Raising a lower bound for paired electrons, a few operators at a time: 6 electrons in 5 orbitals of the molecule N=C=C=C=N with its N5–H7 bond stretched to 1.40 Å

The molecule C₃H₂N₂ (SMILES N=C=C=C=N, with its heavy atoms numbered from the left), with its N5–H7 bond stretched from 1.00 to 1.40 Å. Bond lengths in Å: C3–C4 1.27; C4–N5 1.21. We keep 6 electrons in 5 localized RHF/6-31G orbitals, and freeze the other 28. Filled in the mean field: 1 = sp(N5), 2 = σ(N5–H7), 3 = π(C3–C4). Empty: 4 = σ*(N5–H7), 5 = π*(C3–C4–N5).

We keep only the states in which every orbital is empty or holds a pair (seniority zero), so that each orbital is a pseudospin. Let b_p remove the pair from orbital p, and n_p = b_p†b_p. Operators on different orbitals commute, b_p b_p = 0 and b_p b_p† = 1 − n_p. Then H = Σ ε_p n_p + Σ_(p<q) [V_pq n_p n_q + K_pq (b_p†b_q + b_q†b_p)], where ε is the energy of a pair, V the repulsion of two pairs and K the exchange integral. It is defined by these rounded values, in millihartree, and any others are zero.
ε1 = −4680, ε2 = −4492, ε3 = −3122, ε4 = −3283, ε5 = −2895
V12 = 1826, V13 = 903, V14 = 1714, V15 = 1360, V23 = 870, V24 = 1844, V25 = 1235, V34 = 766, V35 = 1460, V45 = 1087
K12 = 47, K13 = 8, K14 = 33, K15 = 54, K23 = 12, K24 = 157, K25 = 41, K34 = 13, K35 = 100, K45 = 18

E₀ is the lowest energy of this H for 3 pairs. Leaving out states can only raise the energy, so a lower bound for this H is not one for the whole active space. ⟨H⟩ is linear in the moments, the expectation values of normal-ordered products. As H is real, we can take the state to be real, so that a product and its adjoint have the same moment. Minimizing ⟨H⟩ over all values of the moments that meet a chosen set of necessary conditions is a semidefinite program, and gives a lower bound (the moment or sum-of-squares hierarchy, or bootstrap).

The conditions that we impose are:
- Products of occupations have the moments of some probability distribution over determinants with 3 pairs. Any other moment has the box bounds ±0.5.
- The square O†O has ⟨O†O⟩ ≥ 0 for every real combination O of the operators in a chosen basis, so that their moment matrix ⟨A†B⟩ is positive semidefinite. The basis can hold products of b, b† and n on up to two orbitals. The matrix has a block for each change in the number of pairs: b (with nb), b† (with nb†), b†b (with 1, n and nn), bb and b†b†. A moment enters the program when it first appears in H or in a condition, so a larger basis can bring new unknowns. So we test a candidate on the known part of its matrix, leaving out the operators whose products with it are new moments.

This H is small enough to diagonalize, so we do that first. To make a trial state, we take the main kets of the exact lowest state, and optimize and round their amplitudes. This trial state, which we don't normalize, gives an upper bound. Its kets list the orbitals that hold a pair.
ψ = 200|1 2 3⟩ − 31|1 3 4⟩ − 19|1 2 5⟩ − 6|2 3 5⟩ − 4|2 3 4⟩ − 4|1 3 5⟩ + 3|1 4 5⟩ + |3 4 5⟩
Its energy is U ≈ −8731.469, and its correlation energy, counted from its first ket, is 36. The orbitals hold 2.00, 1.95, 1.98, 0.05 and 0.02 electrons. By the gap we mean U minus the lower bound, and by a gain or loss a rise or fall of the lower bound. We also use E₀ to judge our progress and decide when to stop.

We start with an empty basis. The bound is then −9178.

At each step we look for single operators or small groups that would rule out the current minimizer, and shortlist them, mainly by cheap estimates that use ψ. We try each candidate by solving again, and keep the one that raises the bound most per operator. Those that we show or work through are picked afterwards: the winner, and a sample that favours large gains and violations. Choices are made before rounding, and ties or very near ties are broken arbitrarily. Gains, losses and computed bounds follow from the rounded gaps, so a very small gain or loss shows as zero. Moments, matrix entries, weights and other diagnostics are each rounded from unrounded values, so they can disagree in the last digits, or show as zero when small. Numbers are computed in floating point unless they are called proved. Proved bounds are rounded outwards, and the windows between them come from the printed numbers, as do percentages. By the minimizer we mean the optimal moments, taken near their analytic centre if they aren't unique.

In tables, O combines the new operators, and perhaps some already in the basis, so that its square has a negative average at the minimizer.

Steps 1 and 2, showing only what we keep:
step | gap | add | O | ⟨O†O⟩ | in ψ | gain
1 | 447 | b1†, b2†, b4† | b1† + b2† + 0.6 b4† | −1.8 | 0.18 | 213
2 | 234.3 | b3†, b5† | b1† + b3† + 0.6 b5† | −1.8 | 0.22 | 222.8

The dual solution is a certificate: it writes ⟨H⟩ as the bound plus nonnegative terms, such as weighted squares. A term's slack is its value in ψ, so the slacks add up to the gap and show where the bound, or ψ, falls short. In a tight certificate, an operator's square can therefore have a large weight only if the operator nearly annihilates ψ. A certificate's split into squares isn't unique, so squares that we quote in different places can come from different splits.

Step 3. The gap is 11.47. We try 16 candidates, and show 9.
Terms with most slack, taking at most one from each block: 19(0.5 + ⟨b4†b5⟩) has 9.6.
(a) The minimizer has ⟨b4†b5⟩ = −0.5 (0.00 in ψ; coefficient 36 in ⟨H⟩, counting every term with this moment), ⟨n4⟩ = 0.02, ⟨n5⟩ = 0.01 and ⟨n4n5⟩ = 0.01. For O = n4b5† + n5b4†,
⟨O†O⟩ = [⟨n4⟩ − ⟨n4n5⟩] + [⟨n5⟩ − ⟨n4n5⟩] + 2⟨b4†b5⟩ = 0.01 + 0.00 − 1.00 = −0.99, against 0.04 in ψ.
Adding n4b5† and n5b4† would bring in 6 new moments, and constrain ⟨b4†b5⟩, whose box-bound term has slack 9.6. They gain 9.46, and separately they gain 6.91 and 8.16.
(b) For O = n4b5† + 0.4 b4†,
⟨O†O⟩ = [⟨n4⟩ − ⟨n4n5⟩] + 0.16[1 − ⟨n4⟩] + 0.8⟨b4†b5⟩ = 0.01 + 0.16 − 0.40 = −0.23, against 0.18 in ψ.
Adding n4b5† would bring in the new moments ⟨n4b1†b5⟩, ⟨n4b2†b5⟩ and ⟨n4b3†b5⟩, and constrain ⟨b4†b5⟩, whose box-bound term has slack 9.6. It gains 6.91.
(c) For O = n5b4† + 0.4 b5†,
⟨O†O⟩ = [⟨n5⟩ − ⟨n4n5⟩] + 0.16[1 − ⟨n5⟩] + 0.8⟨b4†b5⟩ = 0.00 + 0.16 − 0.40 = −0.24, against 0.17 in ψ.
Adding n5b4† would bring in the new moments ⟨n5b1†b4⟩, ⟨n5b2†b4⟩ and ⟨n5b3†b4⟩, and constrain ⟨b4†b5⟩, whose box-bound term has slack 9.6. It gains 8.16.
Gains from other candidates: the constant, b4†b5 and b5†b4 → 8.39; the constant and b5†b4 → 6.87; the constant, b5†b4 and n5 → 9.25; n4 and b4†b5 → 9.44; b5†b4 and n5 → 9.25; b4 and b5 → 9.19.
We keep n5b4†. The new certificate has n5b4† in the square of n5b4† + 0.09 b5†, with weight 102, and its cross terms with n5b4† supply 19 of the coefficient 36 of ⟨b4†b5⟩ in ⟨H⟩.

If a square averages to −v at the minimizer, forcing it up to zero should raise the bound by about kv²/2, where k is its stiffness. A new operator often gains more than that, since it allows other squares too. One extra solve gives the stiffness of every square: 1/k = gᵀ(∇²Φ)⁻¹g, where g is the gradient of that average with respect to the independent moments, and Φ = −μ Σ log det is the interior-point solver's barrier, summed over the blocks and scalar inequalities, at the central path's point with μ = gap/200. These estimates can be a poor guide, so we leave them out at steps where box bounds account for much of the gap, and out of a step's table, or its set of worked examples, if that has an estimate far above the gap.

Step 4. The gap is 3.31. We try 22 candidates, and show 9.
(a) The minimizer has ⟨b4†b5⟩ = −0.09 (0.00 in ψ; coefficient 36 in ⟨H⟩), ⟨n4⟩ = 0.03, ⟨n5⟩ = 0.01 and ⟨n4n5⟩ = 0.00. For O = n5b4† + 0.9 n4b5†,
⟨O†O⟩ = [⟨n5⟩ − ⟨n4n5⟩] + 0.81[⟨n4⟩ − ⟨n4n5⟩] + 1.8⟨b4†b5⟩ = 0.010 + 0.024 − 0.162 = −0.128, against 0.036 in ψ.
Adding n4b5† would bring in the new moments ⟨n4b1†b5⟩, ⟨n4b2†b5⟩ and ⟨n4b3†b5⟩, and give the enlarged matrix the lowest eigenvalue −0.082, whose eigenvector's square has stiffness 1100, which suggests a gain of 3.7, except that a gain can't exceed the gap. It gains 1.30.
(b) The minimizer has ⟨b4†b5⟩ = −0.092 (0.00 in ψ; coefficient 36 in ⟨H⟩), ⟨n2⟩ = 0.98, ⟨n2n5⟩ = 0.01, ⟨b2†b4⟩ = −0.15, ⟨b2†b5⟩ = −0.02 and ⟨n5b2†b4⟩ = 0.00. For O = b5†b4 + n5 + 0.2 b5†b2,
⟨O†O⟩ = [⟨n4⟩ − ⟨n4n5⟩] + ⟨n5⟩ + 0.04[⟨n2⟩ − ⟨n2n5⟩] + 2⟨b4†b5⟩ + 0.4[⟨b2†b4⟩ − ⟨n5b2†b4⟩] + 0.4⟨b2†b5⟩ = 0.030 + 0.010 + 0.039 − 0.184 − 0.060 − 0.008 = −0.173, against 0.012 in ψ.
Adding b5†b2, b5†b4 and n5 would give eigenvalue −0.089 and stiffness 1400, so we expect 5.5, except that a gain can't exceed the gap. They gain 1.66.
(c) For O = b4†b5 + 0.9 n4,
⟨O†O⟩ = [⟨n5⟩ − ⟨n4n5⟩] + 0.81⟨n4⟩ + 1.8⟨b4†b5⟩ = 0.010 + 0.024 − 0.166 = −0.132, against 0.036 in ψ.
Adding n4 and b4†b5 would give eigenvalue −0.076 and stiffness 1300, so we expect 3.8, except that a gain can't exceed the gap. They gain 1.28.
Gains from other candidates: the constant, b5†b2 and b5†b4 → 0.92; b3†b4 and n3n5 → 1.17; b4 and b5 → 1.04; n3b4† → 1.17; n4b3† → 0.58; b3b5 and b4b5 → 1.17.
We keep n4b5†.

Step 5. The gap is 2.010. We try 22 candidates, and show 7.
The off-diagonal moments that lower the minimizer's energy most, relative to ψ, are ⟨b2†b5⟩ = −0.036 (−0.019 in ψ; coefficient 82 in ⟨H⟩), ⟨b1†b5⟩ = −0.042 (−0.030 in ψ; coefficient 108 in ⟨H⟩), ⟨b3†b5⟩ = −0.0962 (−0.0940 in ψ; coefficient 200 in ⟨H⟩) and ⟨b4†b5⟩ = −0.004 (0.004 in ψ; coefficient 36 in ⟨H⟩).
The minimizer has ⟨n1n5⟩ = 0.0072 (0.0093 in ψ). For A = b1†, B = n5b1† and C = b4†,
⟨A†A⟩ = 1 − ⟨n1⟩ = 0.00223
⟨A†B⟩ = ⟨n5⟩ − ⟨n1n5⟩ = 0.00223, ⟨B†B⟩ = ⟨n5⟩ − ⟨n1n5⟩ = 0.00223
⟨A†C⟩ = ⟨b1†b4⟩ = −0.021, ⟨B†C⟩ = ⟨n5b1†b4⟩ = 0.000, ⟨C†C⟩ = 1 − ⟨n4⟩ = 0.97
So O = A − 0.9B + 0.02C has ⟨O†O⟩ = −0.00043, against 0.000013 in ψ.
Adding n5b1† would bring in the new moments ⟨n5b1†b2⟩ and ⟨n5b1†b3⟩, and give eigenvalue −0.00027 and stiffness 1400000, so we expect 0.051. It gains 0.037.
Other candidates:
add | lowest eigenvector of the enlarged matrix | eigenvalue −v | eigenvector's square in ψ | k | kv²/2 | gain
b5†b3, n5, n4n5 | 0.8 n5 − 0.5 n4n5 + 0.08 b5†b3 | −0.0050 | 0.0010 | 31000 | 0.39 | 0.283
n4b1† | 0.8 b1† − 0.5 n4b1† + 0.04 b5† + … | −0.0011 | 0.00011 | 900000 | 0.54 | 0.636
n4b1†, n5b1† | 0.6 n4b1† − 0.6 n5b1† − 0.5 b1† − 0.05 b5† + … | −0.0016 | 0.00018 | 350000 | 0.45 | 0.674
n4b3† | 0.8 b3† − 0.5 n4b3† + 0.08 b5† − 0.04 n4b5† + … | −0.0051 | 0.00002 | 31000 | 0.40 | 0.296
b1†b4†, b4†b5† | b1†b4† + 0.04 b4†b5† | −0.0018 | 0.00015 | 340000 | 0.55 | 0.636
b3†b4†, b4†b5† | b3†b4† + 0.1 b4†b5† | −0.0082 | <0.00001 | 12000 | 0.40 | 0.296
We keep n4b1†.

Step 6. The gap is 1.374. We try 22 candidates, and show 12.
Terms with most slack: the square of b2† + 0.37 n5b4† + 0.32 n4b1† + 0.25 b3† + … with weight 218 has 0.59; 679⟨n1n3n5⟩ has 0.26.
(a) The minimizer has ⟨n3n4⟩ = 0.015 (0.024 in ψ). For A = b3†b4† and B = b1†b4†,
⟨A†A⟩ = 1 − ⟨n3⟩ − ⟨n4⟩ + ⟨n3n4⟩ = 0
⟨A†B⟩ = ⟨b1†b3⟩ − ⟨n4b1†b3⟩ = 0.0028, ⟨B†B⟩ = 1 − ⟨n1⟩ − ⟨n4⟩ + ⟨n1n4⟩ = 0.0009
So O = A − 0.9B has ⟨O†O⟩ = −0.0043, against 0.0045 in ψ.
Adding b1†b4† and b3†b4† would give eigenvalue −0.0024 and stiffness 51000, so we expect 0.15. They gain 0.170.
(b) The minimizer has ⟨n4n5⟩ = 0.009 (0.000 in ψ), ⟨b4†b5⟩ = −0.004 (0.004 in ψ; coefficient 36 in ⟨H⟩), ⟨b2†b5⟩ = −0.037 (−0.019 in ψ; coefficient 82 in ⟨H⟩), ⟨n2⟩ = 0.98, ⟨n4⟩ = 0.025, ⟨n5⟩ = 0.010, ⟨n2n5⟩ = 0.00, ⟨b2†b4⟩ = −0.150 and ⟨n5b2†b4⟩ = 0. For O = b5†b4 + 0.5 n5 + 0.2 b5†b2,
⟨O†O⟩ = [⟨n4⟩ − ⟨n4n5⟩] + 0.25⟨n5⟩ + 0.04[⟨n2⟩ − ⟨n2n5⟩] + ⟨b4†b5⟩ + 0.4[⟨b2†b4⟩ − ⟨n5b2†b4⟩] + 0.2⟨b2†b5⟩ = 0.0160 + 0.0025 + 0.0392 − 0.0040 − 0.0600 − 0.0074 = −0.0137, against 0.0046 in ψ.
Adding b5†b2, b5†b4 and n5 would give eigenvalue −0.012 and stiffness 36000, so we expect 2.6, except that a gain can't exceed the gap. They gain 0.465.
(c) The minimizer has ⟨n3n4⟩ = 0.0154 (0.024 in ψ), ⟨n3⟩ = 0.9905, ⟨n4⟩ = 0.0248, ⟨b3†b5⟩ = −0.096 and ⟨n4b3†b5⟩ = −0.001. For O = b3† − 0.6 n4b3† + 0.1 b5†,
⟨O†O⟩ = [1 − ⟨n3⟩] + 0.36[⟨n4⟩ − ⟨n3n4⟩] + 0.01[1 − ⟨n5⟩] − 1.2[⟨n4⟩ − ⟨n3n4⟩] + 0.2⟨b3†b5⟩ − 0.12⟨n4b3†b5⟩ = 0.0095 + 0.0034 + 0.0099 − 0.0113 − 0.0192 + 0.0001 = −0.0076, against 0.00012 in ψ.
Adding n4b3† would bring in the new moment ⟨n4b2†b3⟩, and give eigenvalue −0.0057 and stiffness 38000, so we expect 0.62. It gains 0.170.
Gains from other candidates: b4†b1, b4†b3 and b4†b5 → 0.167; b4†b2, n4 and b4†b5 → 0.188; b3, b5 and n4b5 → 0.140; n5b1† → 0.038; n4b2† → 0.572; n4b2† and n5b2† → 0.739; n5b2† → 0.126; b1†b4† and b2†b4† → 0.572; b2†b5† and b4†b5† → 0.126.
We keep n4b2†. The new certificate has n4b2† in the square of n4b2† − 0.63 b2† + 0.06 b4† + 0.03 n4b1† + …, with weight 2717, and its cross terms with n4b2† supply all of the coefficient 314 of ⟨b2†b4⟩ in ⟨H⟩.

Step 7. The gap is 0.802. We try 22 candidates, and show 11.
(a) The minimizer has ⟨n4n5⟩ = 0.009 (0.000 in ψ) and ⟨b4†b5⟩ = −0.004 (0.004 in ψ; coefficient 36 in ⟨H⟩). For A = b4†b5, B = n4 and C = b4†b3,
⟨A†A⟩ = ⟨n5⟩ − ⟨n4n5⟩ = 0.001
⟨A†B⟩ = ⟨b4†b5⟩ = −0.004, ⟨B†B⟩ = ⟨n4⟩ = 0.02
⟨A†C⟩ = ⟨b3†b5⟩ − ⟨n4b3†b5⟩ = −0.095, ⟨B†C⟩ = ⟨b3†b4⟩ = −0.01, ⟨C†C⟩ = ⟨n3⟩ − ⟨n3n4⟩ = 0.98
So O = A + 0.2B + 0.1C has ⟨O†O⟩ = −0.0094, against 0.0037 in ψ.
Adding b4†b3, n4 and b4†b5 would give eigenvalue −0.0087 and stiffness 44000, so we expect 1.7, except that a gain can't exceed the gap. They gain 0.370.
(b) The minimizer has ⟨n3n4⟩ = 0.014 (0.024 in ψ). For A = b3†b4† and B = b4†b5†,
⟨A†A⟩ = 1 − ⟨n3⟩ − ⟨n4⟩ + ⟨n3n4⟩ = 0
⟨A†B⟩ = ⟨b3†b5⟩ − ⟨n4b3†b5⟩ = −0.095, ⟨B†B⟩ = 1 − ⟨n4⟩ − ⟨n5⟩ + ⟨n4n5⟩ = 0.98
So O = A + 0.1B has ⟨O†O⟩ = −0.0092, against 0.00002 in ψ.
Adding b3†b4† and b4†b5† would give eigenvalue −0.0092 and stiffness 22000, so we expect 0.93, except that a gain can't exceed the gap. They gain 0.182.
(c) The minimizer has ⟨n3n4⟩ = 0.0140 (0.024 in ψ), ⟨n3⟩ = 0.9905, ⟨n4⟩ = 0.0235, ⟨n5⟩ = 0.01, ⟨b3†b5⟩ = −0.096 and ⟨n4b3†b5⟩ = −0.001. For O = b3† − 0.6 n4b3† + 0.1 b5†,
⟨O†O⟩ = [1 − ⟨n3⟩] + 0.36[⟨n4⟩ − ⟨n3n4⟩] + 0.01[1 − ⟨n5⟩] − 1.2[⟨n4⟩ − ⟨n3n4⟩] + 0.2⟨b3†b5⟩ − 0.12⟨n4b3†b5⟩ = 0.0095 + 0.0034 + 0.0099 − 0.0114 − 0.0192 + 0.0001 = −0.0077, against 0.00012 in ψ.
Adding n4b3† would give eigenvalue −0.0057 and stiffness 59000, so we expect 1.0, except that a gain can't exceed the gap. It gains 0.182.
Gains from other candidates: b4†b3 and b4†b5 → 0.143; b5†b2 and b5†b4 → 0.167; b5†b2, b5†b4 and n5 → 0.486; b3, b5 and n4b5 → 0.139; n5b1† → 0.038; n2b3† → 0.165; n5b2† → 0.167; b2†b5† and b4†b5† → 0.167.
We keep n4b3†. The new certificate has n4b3† in the square of n4b3† − 0.53 b3† + 0.1 n4b5† + 0.007 b4† + …, with weight 1980, and its cross terms with n4b3† supply all of the coefficient 26 of ⟨b3†b4⟩ in ⟨H⟩.

Step 8. The gap is 0.620. We try 22 candidates.
Terms with most slack: the square of n4b2† + 0.5 n4b1† + 0.47 n4b3† + 0.31 n4b5† + … with weight 124 has 0.42.
As a check, we then solve for each operator not yet in block b†, with these gains: n1b2† → 0.000; n2b1† → 0.000; n1b3† → 0.017; n3b1† → 0.012; n1b4† → 0.001; n1b5† → 0.000; n5b1† → 0.028; n2b3† → 0.000; n3b2† → 0.000; n2b4† → 0.004; n2b5† → 0.090; n5b2† → 0.008; n3b4† → 0.108; n3b5† → 0.000; n5b3† → 0.054.
The best of these is also the best of our candidates. We keep n3b4†. To see why n3b4† and b4† go together, note that n3b4†|1 2 3⟩ = b4†|1 2 3⟩. So this ket of ψ is annihilated by n3b4† − b4†. Its square averages to 0.009 in ψ, against 1.0 for n3b4† alone. The new certificate has n3b4† in the square of n4b3† + 0.38 b4† − 0.38 n5b4† − 0.37 n3b4†, with weight 186.

Step 9. The gap is 0.512. We try 22 candidates, and show 13.
(a) The minimizer has ⟨b4†b5⟩ = −0.0118 (0.004 in ψ; coefficient 36 in ⟨H⟩), ⟨n3⟩ = 0.9910, ⟨n5⟩ = 0.0103, ⟨n3n5⟩ = 0.0014, ⟨n4n5⟩ = 0.000 and ⟨n3b4†b5⟩ = −0.0049. For O = b5† − n3b5† + 0.6 n5b4†,
⟨O†O⟩ = [1 − ⟨n5⟩] + [⟨n3⟩ − ⟨n3n5⟩] + 0.36[⟨n5⟩ − ⟨n4n5⟩] − 2[⟨n3⟩ − ⟨n3n5⟩] + 1.2⟨b4†b5⟩ − 1.2⟨n3b4†b5⟩ = 0.9897 + 0.9896 + 0.0037 − 1.9792 − 0.0142 + 0.0059 = −0.0045, against 0.0036 in ψ.
Adding n3b5† would bring in 4 new moments, and give eigenvalue −0.0033 and stiffness 4100, so we expect 0.022. It gains 0.072.
(b) For A = b1†b5† and B = b4†b5†,
⟨A†A⟩ = 1 − ⟨n1⟩ − ⟨n5⟩ + ⟨n1n5⟩ = 0.00008
⟨A†B⟩ = ⟨b1†b4⟩ − ⟨n5b1†b4⟩ = −0.019, ⟨B†B⟩ = 1 − ⟨n4⟩ − ⟨n5⟩ + ⟨n4n5⟩ = 0.97
So O = A + 0.02B has ⟨O†O⟩ = −0.00029, against 0 in ψ.
Adding b1†b5† and b4†b5† would give eigenvalue −0.00030 and stiffness 1000000, so we expect 0.045. They gain 0.024.
(c) The minimizer has ⟨b4†b5⟩ = −0.012 (0.004 in ψ; coefficient 36 in ⟨H⟩). For A = n4, B = b4†b5 and C = b4†b2,
⟨A†A⟩ = ⟨n4⟩ = 0.023
⟨A†B⟩ = ⟨b4†b5⟩ = −0.012, ⟨B†B⟩ = ⟨n5⟩ − ⟨n4n5⟩ = 0.010
⟨A†C⟩ = ⟨b2†b4⟩ = −0.150, ⟨B†C⟩ = ⟨b2†b5⟩ − ⟨n4b2†b5⟩ = −0.022, ⟨C†C⟩ = ⟨n2⟩ − ⟨n2n4⟩ = 0.98
So O = A + 0.7B + 0.2C has ⟨O†O⟩ = −0.016, against 0.0068 in ψ.
Adding b4†b2, n4 and b4†b5 would give eigenvalue −0.011 and stiffness 5400, so we expect 0.33. They gain 0.200.
Gains from other candidates: n3, b3†b4 and b3†b5 → 0.091; b3†b4 and b3†b5 → 0.039; b5†b2, b5†b4 and n5 → 0.208; b5†b3, b5†b4 and n5 → 0.088; b2, b4 and b5 → 0.202; b3, b4 and b5 → 0.086; n3b1† → 0.026; n5b1† → 0.024; b3†b4† and b3†b5† → 0.072; b3†b4†, b3†b5† and b4†b5† → 0.141.
We keep n3b5†. Note that n3b5†|1 2 3⟩ = b5†|1 2 3⟩. So this ket of ψ is annihilated by n3b5† − b5†. Its square averages to 0 in ψ, against 1.0 for n3b5† alone. The new certificate has n3b5† in the square of b5† − n3b5† − 0.13 n4b3† − 0.03 n3b4† + …, with weight 740.

Step 10. The gap is 0.440. We try 22 candidates, and show 8.
Terms with most slack: the square of n4b2† + 0.52 n4b3† + 0.36 n4b1† + 0.32 n3b4† + … with weight 258 has 0.25.
(a) The minimizer has ⟨n3b4†b5⟩ = −0.0057 (0.004 in ψ; coefficient 0 in ⟨H⟩), ⟨n5⟩ = 0.010, ⟨n2n3⟩ = 0.97, ⟨n3n4⟩ = 0.0231, ⟨n3b2†b4⟩ = −0.149 and ⟨n3b2†b5⟩ = −0.022. For O = n3b4 + 0.6 b5 + 0.2 n3b2,
⟨O†O⟩ = ⟨n3n4⟩ + 0.36⟨n5⟩ + 0.04⟨n2n3⟩ + 1.2⟨n3b4†b5⟩ + 0.4⟨n3b2†b4⟩ + 0.24⟨n3b2†b5⟩ = 0.0231 + 0.0036 + 0.0388 − 0.0068 − 0.0596 − 0.0053 = −0.0062, against 0.0057 in ψ.
Adding b5, n3b2 and n3b4 gains 0.139.
(b) The minimizer has ⟨n3n5⟩ = 0.001. For O = n3b4 + n3b5 + 0.2 n3b2,
⟨O†O⟩ = ⟨n3n4⟩ + ⟨n3n5⟩ + 0.04⟨n2n3⟩ + 2⟨n3b4†b5⟩ + 0.4⟨n3b2†b4⟩ + 0.4⟨n3b2†b5⟩ = 0.0231 + 0.0010 + 0.0388 − 0.0114 − 0.0596 − 0.0088 = −0.0169, against 0.0030 in ψ.
Adding n3b2, n3b4 and n3b5 gains 0.162.
Gains from other candidates: b5†b1, b5†b4 and n3n5 → 0.055; b5†b2, b5†b4 and n3n5 → 0.161; b2, n3b4 and n3b5 → 0.159; b4, n3b2 and n3b5 → 0.157; n3b1† → 0.032; b2b3, b3b4 and b3b5 → 0.162.
We keep n3b2, n3b4 and n3b5. Note that n3b4|1 3 4⟩ = n3b2|1 2 3⟩. These kets have amplitudes −31 and 200 in ψ, so they cancel in n3b4 + 0.15 n3b2. Its square averages to 0.00042 in ψ, against 0.024 for n3b4 alone. The new certificate has n3b2 in the square of n3b4 + 0.58 n3b5 + 0.17 n3b2, with weight 17.

Step 11. The gap is 0.278. We try 22 candidates, and show 8.
Slack in each block or other part of the certificate, leaving out any that rounds to zero: determinants 0.031, b 0.023, b† 0.224.
Terms with most slack: the square of n4b3† + 0.11 n4b5† − 0.1 b5† + 0.1 n3b5† + … with weight 939 has 0.13.
add | eigenvector | −v | in ψ | k | kv²/2 | gain
b1†b3, b4†b3, b5†b3 | b1†b3 + 0.03 b5†b3 + 0.02 b4†b3 | −0.00039 | 0.000001 | 1200000 | 0.091 | 0.033
b1, b2, n4b2 | 0.8 n3b5 + 0.5 n4b2 + 0.5 n3b4 + 0.09 b2 + … | −0.0014 | 0.00021 | 120000 | 0.12 | 0.106
n4b2 | 0.7 n4b2 + 0.7 n3b5 + 0.3 n3b4 + 0.06 n3b2 | −0.00076 | 0.00076 | 87000 | 0.025 | 0.029
n1b3† | 0.6 n4b3† + 0.5 n1b3† − 0.4 b1† − 0.4 b3† + … | −0.00012 | 0.00020 | 4300000 | 0.031 | 0.021
n3b1† | 0.8 n3b1† + 0.4 b1† + 0.4 n4b1† + 0.03 n4b5† + … | −0.00077 | 0.000013 | 290000 | 0.086 | 0.033
n5b1† | 0.6 b1† + 0.6 n4b1† − 0.6 n5b1† + … | −0.00035 | 0.000003 | 1100000 | 0.067 | 0.029
n3b2† | 0.6 n3b2† − 0.6 b2† − 0.6 n4b2† − 0.2 b4† + … | −0.00020 | 0.000024 | 1800000 | 0.036 | 0.018
n2b5† | 0.6 n2b5† + 0.6 n4b5† − 0.4 b5† − 0.2 n3b5† + … | −0.0000091 | 0.00017 | 4300000 | <0.001 | 0.053
We keep n2b5†.

Step 12. The gap is 0.225. We try 22 candidates, and show 7.
add | eigenvector | −v | in ψ | k | kv²/2 | gain
1, b2†b4, b2†b5 | 0.8 b2†b5 + 0.6 b2†b4 + 0.1 | −0.0014 | 0.00043 | 29000 | 0.028 | 0.019
b1†b3, b4†b3, b5†b3 | b1†b3 + 0.03 b5†b3 + 0.021 b4†b3 | −0.00034 | 0.000003 | 810000 | 0.047 | 0.017
b4, b5, n2b5 | 0.6 b4 − 0.6 n2b5 + 0.5 b5 + 0.2 n3b5 + … | −0.0010 | 0.00058 | 62000 | 0.031 | 0.025
n3b1† | 0.8 n3b1† + 0.4 b1† + 0.4 n4b1† + 0.03 n4b5† + … | −0.00068 | 0.000023 | 200000 | 0.046 | 0.017
n2b3† | 0.6 n2b3† − 0.6 b3† − 0.6 n4b3† + 0.06 n2b5† + … | −0.00023 | 0.000040 | 900000 | 0.024 | 0.023
n5b3† | 0.6 n5b3† − 0.6 b3† − 0.6 n4b3† − 0.03 n4b5† + … | −0.00011 | 0.00015 | 4500000 | 0.027 | 0.042
b2†b3†, b2†b5† | b2†b3† + 0.1 b2†b5† | −0.00023 | <0.000001 | 910000 | 0.024 | 0.010
We keep n5b3†.

Step 13. The gap is 0.183. We try 23 candidates, and show 12.
Slack by part: determinants 0.023, b 0.039, b† 0.121.
(a) The minimizer has ⟨n2b3†b5⟩ = −0.0909 (−0.0918 in ψ; coefficient 0 in ⟨H⟩). For A = b2†b3† and B = b2†b5†,
⟨A†A⟩ = 1 − ⟨n2⟩ − ⟨n3⟩ + ⟨n2n3⟩ = 0
⟨A†B⟩ = ⟨b3†b5⟩ − ⟨n2b3†b5⟩ = −0.0023, ⟨B†B⟩ = 1 − ⟨n2⟩ − ⟨n5⟩ + ⟨n2n5⟩ = 0.023
So O = A + 0.1B has ⟨O†O⟩ = −0.00023, against less than 0.000001 in ψ.
Adding b2†b3† and b2†b5† would give eigenvalue −0.00024 and stiffness 1400000, so we expect 0.040. They gain 0.013.
(b) The minimizer has ⟨n4⟩ = 0.0234 (0.0238 in ψ). For A = n2b3†, B = n4b3†, C = n5b3† and D = n4b5†,
⟨A†A⟩ = ⟨n2⟩ − ⟨n2n3⟩ = 0.00882
⟨A†B⟩ = ⟨n2n4⟩ − ⟨n2n3n4⟩ = 0.00029, ⟨B†B⟩ = ⟨n4⟩ − ⟨n3n4⟩ = 0.00029
⟨A†C⟩ = ⟨n2n5⟩ − ⟨n2n3n5⟩ = 0.00878, ⟨B†C⟩ = ⟨n4n5⟩ − ⟨n3n4n5⟩ = 0.00024, ⟨C†C⟩ = ⟨n5⟩ − ⟨n3n5⟩ = 0.00878
⟨A†D⟩ = ⟨n2n4b3†b5⟩ = 0.0000, ⟨B†D⟩ = ⟨n4b3†b5⟩ = −0.0024, ⟨C†D⟩ = ⟨n4b3†b5⟩ = −0.0024, ⟨D†D⟩ = ⟨n4⟩ − ⟨n4n5⟩ = 0.023
So O = A − B − C − 0.2D has ⟨O†O⟩ = −0.00077, against 0.000016 in ψ.
Adding n2b3† would bring in 4 new moments, and give eigenvalue −0.00031 and stiffness 810000, so we expect 0.039. It gains 0.022.
Gains from other candidates: n2, b2†b4 and b2†b5 → 0.021; b2†b3, b2†b5 and n3 → 0.013; b2†b3, b2†b5 and n2n3 → 0.014; b2†b4, b2†b5 and n2n3 → 0.021; b2†b5, b4†b5 and n2n3 → 0.015; b4, b5 and n2b5 → 0.024; n2b4 → 0.004; n3b1† → 0.013; n3b2† → 0.019; n5b2† → 0.014.
We keep n2b3†. Note that n2b3†|1 2 5⟩ = n3b5†|1 2 3⟩. These kets have amplitudes −19 and 200 in ψ, so they cancel in n2b3† + 0.095 n3b5†. Its square averages to 0.00021 in ψ, against 0.0087 for n2b3† alone. The new certificate has n2b3† in the square of n2b3† − 0.49 b3† − 0.27 b5† + 0.22 n3b5† + …, with weight 3531.

With 18 operators added, the bound is −8731.630 and the gap is 0.161. We stop here, because little is left to gain in this way.

Gains from completing one block: b†b → 0.086; b → 0.086; b† → 0.025; bb → 0.016; b†b† → 0.063.
Putting every allowed operator into the basis would leave a gap of 0.075.

The sum-of-squares certificate for the conditions that we chose, rounded to rational numbers and verified in exact arithmetic, proves E₀ ≥ −8731.631. These are some of its main squares:
weight | operator | slack
3534 | n2b3† − 0.49 b3† − 0.27 b5† + 0.22 n3b5† + … | 0.063
2997 | n4b1† − 0.58 b1† + 0.04 n4b5† + 0.03 n4b2† + … | 0.005
2762 | n4b2† − 0.63 b2† + 0.1 b3† − 0.07 n4b3† + … | 0.002
921 | b3† − 0.69 n5b3† − 0.45 n4b3† + 0.07 n3b5† + … | 0.014
736 | b1† + 0.03 b2† + 0.03 b5† + 0.03 b4† + … | 0.007
603 | b2† + 0.15 b4† + 0.04 n4b3† + 0.03 n2b5† + … | 0.003
Note that b3†|1 2 5⟩ = n3b5†|1 2 3⟩. These kets have amplitudes −19 and 200 in ψ, so they cancel in b3† + 0.095 n3b5†. Its square averages to 0.000004 in ψ, against 0.0089 for b3† alone.

With the trial state, we have proved −8731.631 ≤ E₀ ≤ −8731.469, a window of 0.162, or 0.45% of ψ's correlation energy. Our earlier diagonalization gave E₀ ≈ −8731.545, so the lower bound is off by 0.086 and the upper by 0.076.